Casimir bounds for spins 1/2 on a square antiprism

All 8 sites have spin s = 1/2. H = Σ J Sᵢ·Sⱼ over 16 bonds:
J = 4 on 1–5, 1–6, 2–6, 3–8, 4–5, 4–8
J = 2 on 1–2, 3–4
J = 1 on 1–4, 2–3, 2–7, 3–7, 5–6, 5–8, 6–7, 7–8
Bound E₀, the lowest of its 256 energies, by splitting H into solvable pieces.

Bounds are rounded outwards (lower ones down, upper ones up). Gaps, the slack and its shares come from the printed numbers.

If H is a sum of pieces, E₀ is at least the sum of their lowest eigenvalues. S(A) sums the spins on the sites A, so S(A)² = Σ s(s+1) + 2Σ Sᵢ·Sⱼ. Two such spins of sizes a and b, coupled to c (written a ⊗ b → c), have S(A)·S(B) = [c(c+1) − a(a+1) − b(b+1)]/2. Images are under (1 4)(2 3)(6 8).

Minimizing each bond, E₀ ≥ −2×2×(1/2)×(1/2 + 1) − 8×(1/2)×(1/2 + 1) − 6×4×(1/2)×(1/2 + 1) = −27. That would need S₁·S(2,4,5,6) = −4×0.75 = −3, below its minimum −1.5.

A star is a site with some of its neighbours. A linear program shares the couplings among stars:
  0.5 S₁·S(2,4,5,6) ≥ −0.5×(1/2)×(2 + 1) = −0.75; likewise S₄·S(1,3,5,8)
  0.5 S₂·S(1,3,6,7) ≥ −0.5×(1/2)×(2 + 1) = −0.75; likewise S₃·S(2,4,7,8)
  S₆·S(1,2,5,7) ≥ −(1/2)×(2 + 1) = −1.5; likewise S₈·S(3,4,5,7)
  0.5 S₁·S(2,5,6) ≥ −0.5×(1/2)×(3/2 + 1) = −0.625; likewise S₄·S(3,5,8)
  0.5 S₂·S(1,6,7) ≥ −0.5×(1/2)×(3/2 + 1) = −0.625; likewise S₃·S(4,7,8)
  3 S₅·S(1,4) ≥ −3×(1/2)×(1 + 1) = −3
  2 S₆·S(1,2) ≥ −2×(1/2)×(1 + 1) = −2; likewise S₈·S(3,4)
Pairs in several pieces get their full J: 4×0.5 = 2 on 1–2; 2×0.5 = 1 on 1–4, 2–3, 2–7; 3 + 2×0.5 = 4 on 1–5; 2 + 1 + 2×0.5 = 4 on 1–6, 2–6 (and pairs equivalent by symmetry). So E₀ ≥ −2×0.75 − 2×0.75 − 2×1.5 − 2×0.625 − 2×0.625 − 3 − 2×2 = −15.5. No weights do better: ⟨Sᵢ·Sⱼ⟩ = −0.25 on 1–2, 1–4, 2–3, 3–4, 5–6, 5–8, 6–7, 7–8; −0.5 on 1–5, 1–6, 2–6, 2–7, 3–7, 3–8, 4–5, 4–8 obeys all such inequalities at this energy. But it makes S(1,2,6)² = 2.25 + 2×(−0.25 − 2×0.5) = −0.25, below its minimum 0.75.

Adding triangles:
  0.5 S₁·S(5,6) ≥ −0.5×(1/2)×(1 + 1) = −0.5; likewise S₄·S(5,8)
  S(1,2,6)² ≥ (1/2)×(3/2) = 0.75; likewise S(3,4,8)²
  0.5 S(1,4,5)² ≥ 0.5×(1/2)×(3/2) = 0.375
  0.5 S(1,5,6)² ≥ 0.5×(1/2)×(3/2) = 0.375; likewise S(4,5,8)²
  0.5 S₂·S(3,6) ≥ −0.5×(1/2)×(1 + 1) = −0.5; likewise S₃·S(2,8)
  0.5 S(2,6,7)² ≥ 0.5×(1/2)×(3/2) = 0.375; likewise S(3,7,8)²
  1.5 S₅·S(1,4) ≥ −1.5×(1/2)×(1 + 1) = −1.5
  0.5 S₆·S(1,2) ≥ −0.5×(1/2)×(1 + 1) = −0.5; likewise S₈·S(3,4)
Pairs in several pieces get their full J: 1.5 + 2×1 + 0.5 = 4 on 1–5; 2 + 1 + 2×0.5 = 4 on 1–6, 2–6; 2×0.5 = 1 on 2–3 (and pairs equivalent by symmetry). Subtract the squares' s(s+1) terms, 13.5×0.75 = 10.125. So E₀ ≥ −2×0.5 + 2×0.75 + 0.375 + 2×0.375 − 2×0.5 + 2×0.375 − 1.5 − 2×0.5 − 10.125 = −11.25. Bicliques such as S(1,3)·S(2,4) gain nothing.

S(A)², S(B)² and S(A)·S(B) commute, so mixed pieces are solvable too, bonded or not:
  (1/8) S(1,2,4,5,6)² ≥ (1/8)×(1/2)×(3/2) = 3/32; likewise S(1,3,4,5,8)²
  −(1/2) S₂·S(1,4,5,8) + (1/8) S(1,4,5,8)² is least at 1/2 ⊗ 1 → 3/2: −(1/2)×(1/2) + (1/8)×2 = 0 [2 images]
  (1/2) S(2,3,6,7,8)² ≥ (1/2)×(1/2)×(3/2) = 3/8
  −(1/2) S₆·S(3,4,5,8) + (1/8) S(3,4,5,8)² is least at 1/2 ⊗ 1 → 3/2: −(1/2)×(1/2) + (1/8)×2 = 0 [2 images]
  (3/4) S(1,5)·S(4,6) + (3/4) S(1,5)² is least at 1 ⊗ 1 → 0: (3/4)×(−2) + (3/4)×2 = 0 [2 images]
  −(1/2) S₁·S(2,4) + (1/8) S(2,4)² is least at 1/2 ⊗ 1 → 3/2: −(1/2)×(1/2) + (1/8)×2 = 0 [2 images]
  (5/4) S(1,2,6)² ≥ (5/4)×(1/2)×(3/2) = 15/16; likewise S(3,4,8)²
  (1/4) S(1,4,5)² ≥ (1/4)×(1/2)×(3/2) = 3/16
  −S₁·S₄ ≥ −(1/2)×(1/2) = −1/4
Pairs in several pieces get their full J: 5/2 + 2×1/4 − 2×1/2 = 2 on 1–2; 2×1/4 − 1/2 = 0 on 1–3, 1–8, 2–5; 2×3/4 + 1/2 + 4×1/4 − 2×1/2 − 1 = 1 on 1–4; 3/2 + 3/4 + 1/2 + 5×1/4 = 4 on 1–5; 5/2 + 3/4 + 3×1/4 = 4 on 1–6; 5/2 + 1 + 2×1/4 = 4 on 2–6; 1 − 2×1/2 = 0 on 2–8, 6–8; 3/4 + 3×1/4 − 1/2 = 1 on 5–6 (and pairs equivalent by symmetry). Subtract the squares' s(s+1) terms, (35/2)×(3/4) = 105/8. So E₀ ≥ 2×3/32 + 3/8 + 2×15/16 + 3/16 − 1/4 − 105/8 = −43/4.

Any state's mean energy bounds E₀ from above. A collinear state with 3, 5, 6 down frustrates 1–2, 1–4, 2–7, 4–8, 5–6, 7–8 and gives −5×1 − 0.5 − 4×0.25 + 4×0.25 + 0.5 + 1 = −4. In a coupled state Sᵢ acts as gᵢS(A) (projection theorem), with g = 1 at first. Joining A to B adds the energy K times the product S(A)·S(B), where K = Σ J gᵢgⱼ over the bonds between them:
  Align S(1,4) to 1: g = 1/2, inner bonds 1×0.25 = 0.25.
  Align S(7,8) to 1: g = 1/2, inner bonds 1×0.25 = 0.25.
  S(1,4) with S₅, 1 ⊗ 1/2 → 1/2: product (0.75 − 2 − 0.75)/2 = −1, K = 2×4×(1/2) = 4, energy −4; g scales by (2 − 1)/0.75 = 4/3 and −1/3.
  S₂ with S₆, 1/2 ⊗ 1/2 → 0: product (0 − 0.75 − 0.75)/2 = −0.75, K = 4, energy −3.
  S(1,4,5) with S(7,8), 1/2 ⊗ 1 → 1/2: product (0.75 − 0.75 − 2)/2 = −1, K = 4×(1/2)×(2/3) + 1×(−1/3)×(1/2) = 7/6, energy −7/6; g scales by (0.75 − 1)/0.75 = −1/3 and 4/3.
  S(1,4,5,7,8) with S₃, 1/2 ⊗ 1/2 → 0: product (0 − 0.75 − 0.75)/2 = −0.75, K = 2×(−2/9) + 1×(2/3) + 4×(2/3) = 26/9, energy −13/6.
So E₀ ≤ 2×0.25 − 4 − 3 − 7/6 − 13/6 = −59/6, with S = 0.

method | certified E₀ | relative gap to −10.321
16 bonds | ≥ −27.000 | 162%
+ 88 stars | ≥ −15.500 | 50%
+ 8 triangles | ≥ −11.250 | 9.0%
+ 10 bicliques | ≥ −11.250 | 9.0%
15 pieces as above | ≥ −10.750 | 4.2%
SDP, ⟨O†O⟩ ≥ 0 for O linear in the spins (16 moments, <0.1 s) | ≥ −14.704 | 42%
SDP, O quadratic (127 moments, <0.1 s) | ≥ −10.350 | 0.28%
collinear | ≤ −4.000 | 61%
coupled | ≤ −9.833 | 4.7%
diagonalization (blocks ≤ 28, <0.1 s) | −10.322 to −10.321 | 0

Uncertified ⟨Sᵢ·Sⱼ⟩, averaged over images, in the ground state (coupled state in brackets): 0.174 (0.083) on 1–2, 0.186 (0.250) on 1–4, −0.467 (−0.500) on 1–5, −0.317 (−0.167) on 1–6, 0.012 (0.000) on 2–3, −0.605 (−0.625) on 2–6, −0.309 (−0.250) on 2–7, 0.093 (0.083) on 5–6, 0.166 (0.125) on 6–7. The last split's slack, −10.321 + 10.75 = 0.429, divides among its pieces by how far their means in that state (from unrounded correlations) exceed their minima:
piece | mean | minimum | share with images
−0.5 S₆·S(3,4,5,8) + 0.125 S(3,4,5,8)² | 0.068 | 0 | 32%
0.75 S(1,5)·S(4,6) + 0.75 S(1,5)² | 0.045 | 0 | 21%
−0.5 S₂·S(1,4,5,8) + 0.125 S(1,4,5,8)² | 0.035 | 0 | 16%
−S₁·S₄ | −0.186 | −0.25 | 15%
−0.5 S₁·S(2,4) + 0.125 S(2,4)² | 0.028 | 0 | 13%
1.25 S(1,2,6)² | 0.9422 | 0.9375 | 2%
0.5 S(2,3,6,7,8)² | 0.3766 | 0.375 | <0.5%
0.125 S(1,2,4,5,6)² | 0.0942 | 3/32 | <0.5%
0.25 S(1,4,5)² | 0.1883 | 0.1875 | <0.5%
Rounding makes the shares total 99%.

Diagonalization finds S = 0 for the ground state. It puts other total spins, led by 1, above −10.088, so at least 0.233 higher.